Raising a lower bound one Pauli string at a time: 6 electrons in 8 orbitals of vinyllithium with its C3–H6 bond stretched to 1.50 Å

Vinyllithium (C₂H₃Li, SMILES [Li]C=C, with its heavy atoms numbered from the left), with its C3–H6 bond stretched from 1.09 to 1.50 Å. Bond lengths in Å: Li–C2 1.88; C3–H5 1.09. We keep 6 electrons in 8 atom-centred combinations of RHF/6-31G* orbitals, and freeze the other 12. They are 1 = sp(C3→H5), 2 = s(H5), 3 = sp(C3→H6), 4 = s(H6), 5 = sp(Li→C2), 6 = sp(C2→Li), 7 = sp(Li), 8 = p(Li).

We keep only the states in which each of the orbital pairs (1, 2), (3, 4) and (5, 6) holds one up and one down electron. Orbitals 7 and 8 stay empty. Each electron is then a qubit, which is 0 in the first orbital of its pair and 1 in the second. Qubits 1, 2 and 3 are the pairs' up electrons, and 4, 5 and 6 their down electrons. Leaving out states can only raise the energy, so a lower bound for these qubits is not one for the whole active space. In Pauli strings, with rounded coefficients in millihartree and without its constant or any very small terms, H is defined as the average of this sum and its image under the exchange of qubits 1 ↔ 4, 2 ↔ 5 and 3 ↔ 6:
−896 X1 − 89 Z1 − 472 X2 − 13 Z2 − 312 X3 + 312 Z3 + 2 X1X2 − 11 X1Z2 − 12 Z1X2 + 61 Z1Z2 + 4 X1Z3 + 2 Z1X3 − 24 Z1Z3 + 14 X1X4 − 10 X1Z4 + 160 Z1Z4 + 3 X1X5 − 14 X1Z5 − 19 Z1X5 + 85 Z1Z5 + 5 X1Z6 + 3 Z1X6 − 25 Z1Z6 + 4 X2Z3 + 4 Z2X3 − 25 Z2Z3 + 10 X2X5 − 11 X2Z5 + 164 Z2Z5 + 4 X2Z6 + 5 Z2X6 − 25 Z2Z6 + 12 X3X6 + 3 X3Z6 + 93 Z3Z6

E₀ is the lowest eigenvalue of this H. Its energy is linear in the moments, the expectation values of Pauli strings. As H is real, we can take the state to be real, so that strings with an odd number of Y's have moment zero. We also average the state over the exchange, so that a string and its image have the same moment. Minimizing ⟨H⟩ over all values of the moments that meet a chosen set of necessary conditions is a semidefinite program, and gives a lower bound (the moment or sum-of-squares hierarchy, or bootstrap).

The conditions that we impose are:
- Box bounds: every moment is within ±1.
- The square O†O has ⟨O†O⟩ ≥ 0 for every real combination O of the operators in a chosen basis, so that their moment matrix ⟨A†B⟩ is positive semidefinite. The basis can hold 1 and any string on one or two qubits, times i if it has an odd number of Y's. Products follow from X² = Y² = Z² = 1, XY = iZ, YZ = iX and ZX = iY. A moment enters the program when it first appears in H or in a condition, so a larger basis can bring new unknowns. So we test a candidate on the known part of its matrix, leaving out the operators whose products with it are new moments.

This H is small enough to diagonalize, so we do that first. To make a trial state, we take the main kets of the exact lowest state, and optimize and round their amplitudes. This trial state, which we don't normalize, gives an upper bound. Its kets give the qubits in order, with Z = 1 on 0 and Z = −1 on 1.
ψ = 50|111001⟩ + 50|001111⟩ + 48|011101⟩ + 48|101011⟩ + 44|011001⟩ + 44|001011⟩ + 38|111101⟩ + 38|101111⟩ + 35|101001⟩ + 35|001101⟩ + 35|011011⟩ + 35|111011⟩ + 35|011111⟩ + 29|111000⟩ + 29|001001⟩ + 29|101101⟩ + 29|000111⟩ + 28|001110⟩ + 28|110001⟩ + 27|011100⟩ + 27|101010⟩ + 27|010101⟩ + 27|100011⟩ + 26|011000⟩ + 26|001010⟩ + 26|010001⟩ + 26|000011⟩ + 24|111111⟩ + 21|101000⟩ + 21|001100⟩ + 21|111100⟩ + 21|101110⟩ + 21|100001⟩ + 21|000101⟩ + 21|110101⟩ + 21|100111⟩ + 20|011010⟩ + 20|010011⟩ + 19|111010⟩ + 19|011110⟩ + 19|110011⟩ + 19|010111⟩ + 18|001000⟩ + 18|000001⟩ + 17|101100⟩ + 17|100101⟩ + 13|111110⟩ + 13|110111⟩ + 10|110000⟩ + 10|000110⟩ + 9|010000⟩ + 9|010100⟩ + 9|000010⟩ + 9|100010⟩ + 7|000000⟩ + 7|100000⟩ + 7|000100⟩ + 7|110100⟩ + 7|100110⟩ + 6|100100⟩ + 6|010010⟩ + 5|110010⟩ + 5|010110⟩
Its energy is U ≈ −1797.908. By the gap we mean U minus the lower bound, and by a gain or loss a rise or fall of the lower bound. We also use E₀ to judge our progress and decide when to stop.

We start with these operators in the basis:
Basis: 1, X1, Z1, X2, Z2, X3, Z3, X4, Z4, X5, Z5, X6, Z6
The bound is then −2170.

At each step we look for single operators or small groups that would rule out the current minimizer, and shortlist them, mainly by cheap estimates that use ψ. We try each candidate by solving again, and keep the one that raises the bound most per operator. Those that we show or work through are picked afterwards: the winner, and a sample that favours large gains and violations. Choices are made before rounding, and ties or very near ties are broken arbitrarily. Gains, losses and computed bounds follow from the rounded gaps, so a very small gain or loss shows as zero. Moments, matrix entries, weights and other diagnostics are each rounded from unrounded values, so they can disagree in the last digits, or show as zero when small. Numbers are computed in floating point unless they are called proved. Proved bounds are rounded outwards, and the windows between them come from the printed numbers. By the minimizer we mean the optimal moments, taken near their analytic centre if they aren't unique.

The dual solution is a certificate: it writes ⟨H⟩ as the bound plus nonnegative terms, such as weighted squares. A term's slack is its value in ψ, so the slacks add up to the gap and show where the bound, or ψ, falls short. In a tight certificate, an operator's square can therefore have a large weight only if the operator nearly annihilates ψ. A certificate's split into squares isn't unique, so squares that we quote in different places can come from different splits.

Step 1. The gap is 372. We try 27 candidates, and show 7.
(a) The minimizer has ⟨Z2Z5⟩ = −1.00 (−0.32 in ψ) and ⟨X2⟩ = 1.00. For O = Z5 + 0.7 Z2 − 0.7 iY5,
⟨O†O⟩ = 1.98 + 1.4⟨Z2Z5⟩ − 1.4⟨X2⟩ = 1.98 − 1.40 − 1.40 = −0.82, against 0.21 in ψ.
Adding iY5 gains 156.
(b) The minimizer has ⟨Z1Z2⟩ = 1.00 (−0.01 in ψ) and ⟨X1⟩ = 1.00. For O = Z4 − 0.7 iY4 − 0.7 Z5,
⟨O†O⟩ = 1.98 − 1.4⟨X1⟩ − 1.4⟨Z1Z2⟩ = 1.98 − 1.40 − 1.40 = −0.82, against 0.62 in ψ.
Adding iY4 gains 169.
Gains from other candidates: iY2 → 156; iY1Z4 → 143; iY1Z5 → 24; iZ1Y5 → 24; Z2Z5 → 135.
We keep iY4. To see why iY4 and Z4 go together, note that iY4|001011⟩ = Z4|001111⟩. These kets have amplitudes 44 and 50 in ψ, so they cancel in iY4 − 0.88 Z4. Its square averages to 0.050 in ψ, against 1.0 for iY4 alone. The new certificate has iY4 in the square of Z4 − 0.98 iY4 + 0.19 Z1 + 0.09 Z2 + …, with weight 427, and its cross terms with iY4 supply −841 of the coefficient −896 of ⟨X1⟩ in ⟨H⟩.

Step 2. The gap is 203.4. We try 29 candidates, and show 8.
(a) The minimizer has ⟨Z2Z5⟩ = −1.00 (−0.32 in ψ) and ⟨X2⟩ = 1.00. For O = Z2 − 0.7 iY2 + 0.7 Z5,
⟨O†O⟩ = 1.98 − 1.4⟨X2⟩ + 1.4⟨Z2Z5⟩ = 1.98 − 1.40 − 1.40 = −0.82, against 0.21 in ψ.
Adding iY2 would bring in the new moment ⟨Y1Y5⟩. It gains 132.8.
(b) For O = Z5 + 0.7 Z2 − 0.7 X2Z5,
⟨O†O⟩ = 1.98 + 1.4⟨Z2Z5⟩ − 1.4⟨X2⟩ = 1.98 − 1.40 − 1.40 = −0.82, against 0.21 in ψ.
Adding X2Z5 would bring in 8 new moments. It gains 129.9.
Gains from other candidates: iY5 → 132.8; iY1Z2 and iZ1Y2 → 3.2; X2X5 and Y2Y5 → 132.2; iY2Z5 → 130.1; iZ2Y5 → 130.1; Z2Z5 → 132.1.
We keep iY2. Note that iY2|101001⟩ = Z2|111001⟩. These kets have amplitudes 35 and 50 in ψ, so they cancel in iY2 − 0.7 Z2. Its square averages to 0.17 in ψ, against 1.0 for iY2 alone. The new certificate has iY2 in the square of Z2 − 0.94 iY2 + 0.35 Z5 + 0.05 Z4 + …, with weight 233, and its cross terms with iY2 supply −436 of the coefficient −472 of ⟨X2⟩ in ⟨H⟩.

In tables, O combines the new operators, and perhaps some already in the basis, so that its square has a negative average at the minimizer.

Step 3. The gap is 70.6. We try 29 candidates, and show 7.
Terms with most slack, taking at most one from each block: the square of Z3 + Z6 + 0.18 X3 + 0.58 + … with weight 40 has 59.
The off-diagonal moments that lower the minimizer's energy most, relative to ψ, are ⟨X3⟩ = 0.88 (0.80 in ψ; coefficient −312 in ⟨H⟩, counting every term with this moment) and ⟨X2X5⟩ = 0.75 (1.00 in ψ; coefficient 10 in ⟨H⟩).
The minimizer has ⟨Z3Z6⟩ = −0.54 (0.23 in ψ), ⟨X3Z6⟩ = −0.84 (−0.55 in ψ; coefficient 3 in ⟨H⟩), ⟨X3⟩ = 0.88 and ⟨Z3⟩ = −0.48. For O = iY3 − Z3 − Z6 − 0.9 X3,
⟨O†O⟩ = 3.81 − 2⟨X3⟩ + 1.8⟨Z3⟩ + 2⟨Z3Z6⟩ + 1.8⟨X3Z6⟩ = 3.81 − 1.76 − 0.86 − 1.08 − 1.51 = −1.40, against 0.64 in ψ.
Adding iY3 would bring in the new moments ⟨Y1Y6⟩ and ⟨Y2Y3⟩. It gains 63.4.
Other candidates:
add | O | ⟨O†O⟩ | in ψ | gain
iX1Y6 | X6 + 0.9 Z3 + 0.9 Z6 − 0.9 iX1Y6 | −1.3 | 0.53 | 48.2
iX2Y3 | Z3 − 0.8 iX2Y3 + 0.6 X6 | −0.60 | 0.13 | 37.0
iY2Z3, Z2Z3 | iY2 − Z2 + iY2Z3 − Z2Z3 | −1.1 | 0.10 | 0.1
iY3Z6 | Z3 + 0.9 X5 + 0.9 iY3Z6 − 0.7 X3 | −1.3 | 0.48 | 62.8
iZ3Y6 | Z6 + 0.9 X2 + 0.9 iZ3Y6 − 0.7 X6 | −1.3 | 0.48 | 62.8
Z3Z6 | Z3 + Z6 + Z3Z6 + 1 | −2.0 | 0.34 | 57.5
We keep iY3. Note that iY3|000111⟩ = Z3|001111⟩. These kets have amplitudes 29 and 50 in ψ, so they cancel in iY3 − 0.58 Z3. Its square averages to 0.40 in ψ, against 1.0 for iY3 alone. The new certificate has iY3 in the square of iY3 − 0.96 Z3 − 0.42 X3 − 0.38 + …, with weight 144, and its cross terms with iY3 supply −277 of the coefficient −312 of ⟨X3⟩ in ⟨H⟩.

Step 4. The gap is 7.21. We try 30 candidates, and show 8.
Terms with most slack: the square of Z3 − 0.87 iY3 − 0.49 Z2 + 0.82 + … with weight 87 has 2.8.
Off the diagonal, the energy is lowered most by ⟨X2X5⟩ = 0.75 (1.00 in ψ; coefficient 10 in ⟨H⟩), ⟨X1X4⟩ = 0.92 (0.99 in ψ; coefficient 14 in ⟨H⟩) and ⟨X3X6⟩ = 0.53 (0.61 in ψ; coefficient 12 in ⟨H⟩).
The minimizer has ⟨X1X6⟩ = 0.816 (0.786 in ψ; coefficient 0 in ⟨H⟩), ⟨Z3Z6⟩ = 0.15 (0.23 in ψ), ⟨X1Z6⟩ = −0.572 (−0.559 in ψ; coefficient 5 in ⟨H⟩) and ⟨X3Z6⟩ = −0.53. For O = X4 − 0.8 X3 + 0.7 Z3 + 0.2 iY3Z6,
⟨O†O⟩ = 2.17 − 1.6⟨X1X6⟩ + 1.4⟨X1Z6⟩ + 0.32⟨Z3Z6⟩ + 0.28⟨X3Z6⟩ = 2.170 − 1.306 − 0.801 + 0.048 − 0.148 = −0.037, against 0.047 in ψ.
Adding iY3Z6 would bring in the new moments ⟨Y3Y6⟩, ⟨Y1Z3Y6⟩ and ⟨Y2Y3Z6⟩. It gains 0.02. The new minimizer satisfies this square mainly by moving ⟨X1X6⟩ from 0.816 to 0.785.
Other candidates:
add | O | ⟨O†O⟩ | in ψ | gain
X2X5 | X2 + X5 − X2X5 − 1 | −0.48 | 0.43 | 1.14
iY2Z5 | X2 − 0.9 X1 − 0.3 iY2Z5 | −0.077 | 0.043 | 0.02
Z2X5 | Z2 − 0.5 iY2 − 0.5 Z2X5 + 0.3 Z5 | −0.11 | 0.008 | 2.20
X3Z6 | Z3 − 0.7 iY3 − 0.5 X6 + 0.3 Z6 + 0.3 X3Z6 + 1.3 | −0.026 | 0.010 | 2.39
iZ3Y6 | X6 − 0.9 Z6 − 0.8 X2 − 0.3 iZ3Y6 − 0.5 | −0.077 | 0.079 | 2.50
iX4Y5 | Z5 − 0.9 iX4Y5 + 0.3 Z2 | −0.077 | 0.043 | 0.02
X4X6 | X4 + X6 − X4X6 − 1 | −0.12 | 0.015 | 0.02
We keep iZ3Y6.

Step 5. The gap is 4.71. We try 30 candidates, and show 10.
Terms with most slack: the square of X5 + X2 + 0.51 Z4 − 2.26 + … with weight 4.8 has 2.1.
The minimizer has ⟨X2X5⟩ = 0.75 (1.00 in ψ; coefficient 10 in ⟨H⟩), ⟨X2⟩ = 0.936 and ⟨Z2Z5⟩ = −0.35. For O = Z2 − 0.5 iY2 − 0.5 Z2X5 + 0.3 Z5,
⟨O†O⟩ = 1.59 − 2⟨X2⟩ + 0.6⟨Z2Z5⟩ + 0.5⟨X2X5⟩ = 1.590 − 1.872 − 0.210 + 0.375 = −0.117, against 0.008 in ψ.
Adding Z2X5 would bring in 8 new moments. It gains 2.20.
Gains from other candidates: iX1Y4 and X1Z4 → 0.94; X1Z4 → 0.93; iY1X4 and Z1X4 → 0.91; Z1X4 → 0.35; iZ1Y4 → 0.02; Z1Z4 → 0.90; X2X5 → 1.14; iX2Y5 and X2Z5 → 2.20; Z2Z5 → 2.17.
We keep Z2X5.

Step 6. The gap is 2.514. We try 29 candidates, and show 8.
Terms with most slack: the square of Z4 − 0.93 iY4 + 0.91 Z2 − 0.77 iY2 + … with weight 134 has 1.1.
The minimizer has ⟨X1X4⟩ = 0.920 (0.99 in ψ; coefficient 14 in ⟨H⟩), ⟨X1⟩ = 0.978 and ⟨Z1Z4⟩ = −0.176. For O = Z4 − 0.5 iY4 − 0.5 X1Z4 + 0.2 Z1,
⟨O†O⟩ = 1.54 − 2⟨X1⟩ + 0.4⟨Z1Z4⟩ + 0.5⟨X1X4⟩ = 1.540 − 1.956 − 0.070 + 0.460 = −0.026, against 0.0090 in ψ.
Adding X1Z4 would bring in 9 new moments. It gains 0.814.
Gains from other candidates: iY5 → 0.019; X1X4 → 0.561; iY1X4 and Z1X4 → 0.806; iZ1Y4 → 0.009; Z1Z4 → 0.799; Z1X5 → 0.011; iY2Z5 → 0.013.
We keep X1Z4.

With 6 operators added, the bound is −1799.608 and the gap is 1.700. We stop here, because little is left to gain in this way.

Putting every allowed operator into the basis would leave a gap of 1.353.

To see which of the first 5 choices still matter, we take each out of the final basis in turn:
operators | gain when added | loss if removed now
iY4 | 169 | 17.92
iY2 | 132.8 | 4.54
iY3 | 63.4 | 3.40
iZ3Y6 | 2.50 | 2.49
Z2X5 | 2.20 | 2.08

A cheaper search takes the candidate with the highest score per operator at each step, without trying the others. Let −v be the lowest eigenvalue that the candidate's block would have at the minimizer, and s the average in ψ of that eigenvector's square. From the same start, each score picks up to 6 operators, and stops sooner if it finds no candidate that fits. These are its picks, and the gap after each:
By the violation v: iY1 → 203.4; iY2Z5 → 73.3; iY3Z6 → 17.35; iZ2Y5 → 15.38; iZ2Y3 → 13.98; iY2Z3 → 7.27.
By the relative violation v/(v + s): iY2Z5 → 239.1; iZ2Y5 → 236.7; Z3Z6 → 189.6; X3X6 → 181.4; iY1Z4 → 74.0; Z1Z4 → 70.8.
By their product v²/(v + s): iY2Z5 → 239.1; iZ2Y5 → 236.7; Z3Z6 → 189.6; Z2Z3 → 184.6; iZ1Y4 → 81.1; Z2Z5 → 80.9.
The search above left 1.700 after 6 operators.

For a proof in whole numbers, we take the conditions that we chose, and leave out operators or split blocks wherever that loses little. We then search for whole numbers near their sum-of-squares certificate for 20⟨H⟩, by lattice reduction and simulated annealing, having found nothing good enough for 10⟨H⟩. Each Gram matrix W below is given by its lower triangle. It is positive semidefinite, since in Gaussian elimination every pivot is positive, and so Σ W_AB ⟨A†B⟩ ≥ 0.

Z4: 8970
iY4: −8646 8392
Z2: 750 −496 5029
iY2: −218 0 −4473 4077
Z3: −207 169 −188 119 2587
iY3: 29 0 49 0 −2518 2538
1: 362 −358 −95 92 1405 −1134 1817
Z5: 377 −293 1640 −1452 −103 55 −44 538
X3: 22 −30 19 −33 738 −862 −14 −6 457
Z6: −167 150 −147 115 820 −705 853 −62 78 449
Z1: 1600 −1540 233 −132 −73 37 41 100 −4 −43 289
X6: 24 −19 56 −48 −212 101 −588 21 120 −282 8 264
X4: −1348 1307 −129 47 82 −30 17 −64 −29 58 −243 −28 224
Z2X5: 0 −7 −247 148 0 3 −8 −79 0 0 0 0 0 85
iZ3Y6: −1 0 −3 0 280 −227 333 −5 0 164 −4 −110 16 −2 64
X1Z4: −232 178 0 −10 0 1 −23 0 0 0 −38 0 27 0 −2 52
X1: 166 −181 −46 55 −18 −4 −99 −11 28 −32 32 29 −38 0 −14 14 46
X2: −169 169 −10 −18 30 −22 0 −6 0 12 −28 −6 30 18 4 0 0 44
X5: −92 86 −96 94 28 −23 0 −34 6 10 −21 0 20 −9 2 0 0 −30 38
Pivots: 8970, 58, 4083, 75, 2542, 80, 305, 0.33, 0.59, 17, 0.46, 0.28, 4.5, 0.17, 0.07, 0.03, 0.78, 5.9, 0.04

Subtract the averages of all these from 20⟨H⟩. For example, these coefficients of 20⟨H⟩ split as follows:
⟨X1⟩: −17920 = −17920 (Gram matrices)
⟨X2⟩: −9440 = −9440 (Gram matrices)
⟨X3⟩: −6240 = −6240 (Gram matrices)
⟨X1X4⟩: 280 = 280 (Gram matrices)
⟨X2X5⟩: 200 = 236 (Gram matrices) − 36 (remainder)
⟨X3X6⟩: 240 = 240 (Gram matrices)
The remainder is −35960 − 36⟨X2X5⟩, which by the box bounds is at least −35996.
So E₀ ≥ −35996/20. The computed bound was −1799.608, so this shorter proof gives up 0.192.

With the trial state, we have proved −1799.800 ≤ E₀ ≤ −1797.908, a window of 1.892. Our earlier diagonalization gave E₀ ≈ −1799.261, so the lower bound is off by 0.539 and the upper by 1.353.